Extinction rate of an epidemic with a latent stage

Each site of an infinite chain is empty (0) or holds a particle (exposed, E, or infectious, I). Strings of adjacent sites change as follows:
I → 0 at rate 1
E → I at rate 0.5
I0 → IE and 0I → EI at rate 0.75 each
E → 0 at rate 1.5
E0 → 0E and 0E → E0 at rate 0.75 each
Bound the gap α above the empty state: the supremum of the rates at which the mean particle number decays exponentially from every finite start.

Bounds are rounded outwards (lower ones down, upper ones up). Percentages come from the printed bounds.

Let [w] count the occurrences of a pattern w, with * for any site, and let a prime denote the expected rate of change. Empty sites can be eliminated, as in [E0] = [E] − [EE] − [EI]. Then
[E]′ = −2[E] + 1.5[I] − 0.75[EI] − 0.75[IE] − 1.5[II]
[I]′ = 0.5[E] − [I]
[EE]′ = −5.5[EE] + 1.5[E*E] + 0.75[E*I] − 1.5[EIE] − 0.75[EII] + 0.75[I*E] − 0.75[IIE]
[EI]′ = 0.75[I] + 0.5[EE] − 4.5[EI] − 0.75[II] + 0.75[E*I] − 0.75[EII] + 0.75[I*I] − 0.75[III]
[IE]′ = 0.75[I] + 0.5[EE] − 4.5[IE] − 0.75[II] + 0.75[I*E] + 0.75[I*I] − 0.75[IIE] − 0.75[III]
[II]′ = 0.5[EI] + 0.5[IE] − 2[II]

Lower bounds. These equations need not close. It is enough to find a combination F, at least a multiple of the particle number, with F′ ≤ −γF in every finite configuration; then α ≥ γ.
- F = [E] + 3[I] has F′ = −0.5[E] − 1.5[I] − 0.75[EI] − 0.75[IE] − 1.5[II]. On the configurations E, I, EE, EI, IE, II, −F′/F is 0.50, 0.50, 0.50, 0.69, 0.69, 0.75. In general −F′ − 0.5F = 0.75[EI] + 0.75[IE] + 1.5[II] ≥ 0, so α ≥ 0.5.
- F = 18[E] + 50[I] − [EE] − 5[EI] − 5[IE] − 14[II] = 17[E] + 36[I] + [0E] + 10[0I] + 5[EI] + 4[I0] has F′ = −11[E] − 30.5[I] + 0.5[EE] + 2[EI] + 2[IE] + 8.5[II] − 1.5[E*E] − 4.5[E*I] + 1.5[EIE] + 4.5[EII] − 4.5[I*E] − 7.5[I*I] + 4.5[IIE] + 7.5[III]. On the configurations E, I, EE, EI, IE, II, −F′/F is 0.61, 0.61, 0.61, 0.63, 0.63, 0.61. In general −F′ − 0.61F = 0.15[EE] + 1.07[EI] + 1.07[IE] + 0.04[II] + 0.02[0E0] + 1.5[E0E] + 4.5[E0I] + 1.48[EEE] + 4.48[EEI] + 4.5[I0E] + 7.5[I0I] + 4.48[IEE] + 7.48[IEI] ≥ 0, so α ≥ 0.61.

Upper bounds. Ending the process once its particles span more than 2 sites only speeds the decay. The shapes E, I, EE, EI, IE, II then have the generator G = [[−2,0.5,0,0,0,0], [0,−2.5,0,0.75,0.75,0], [3,0,−5.5,0.5,0.5,0], [1,1.5,0,−4.5,0,0.5], [1,1.5,0,0,−4.5,0.5], [0,2,0,0,0,−3.5]]. The vector f = (28, 40, 27, 33, 33, 36) has −Gf = (36, 50.5, 31.5, 42.5, 42.5, 46) ≤ 1.29f, so α ≤ 1.29. Widths 1, 2, 3, 5, 7 with f optimized give 2.00, 1.28, 0.917, 0.690, 0.642 (the last in 2 s).

An F with F′ ≥ −γF likewise gives α ≤ γ. Linear programs over the patterns up to each length, verified in integers, give:
length | α ≥ | α ≤ | seconds
1 | 0.500 | 1.00 | 0.2
2 | 0.616 | 0.737 | 0.2
3 | 0.6271 | 0.670 | 0.3
4 | 0.6287 | 0.646 | 0.9
5 | 0.6289 | 0.6363 | 11

So 0.6289 ≤ α ≤ 0.6363, a width of 1.2% of the upper bound. Counts of single sites reach 79% of the upper bound.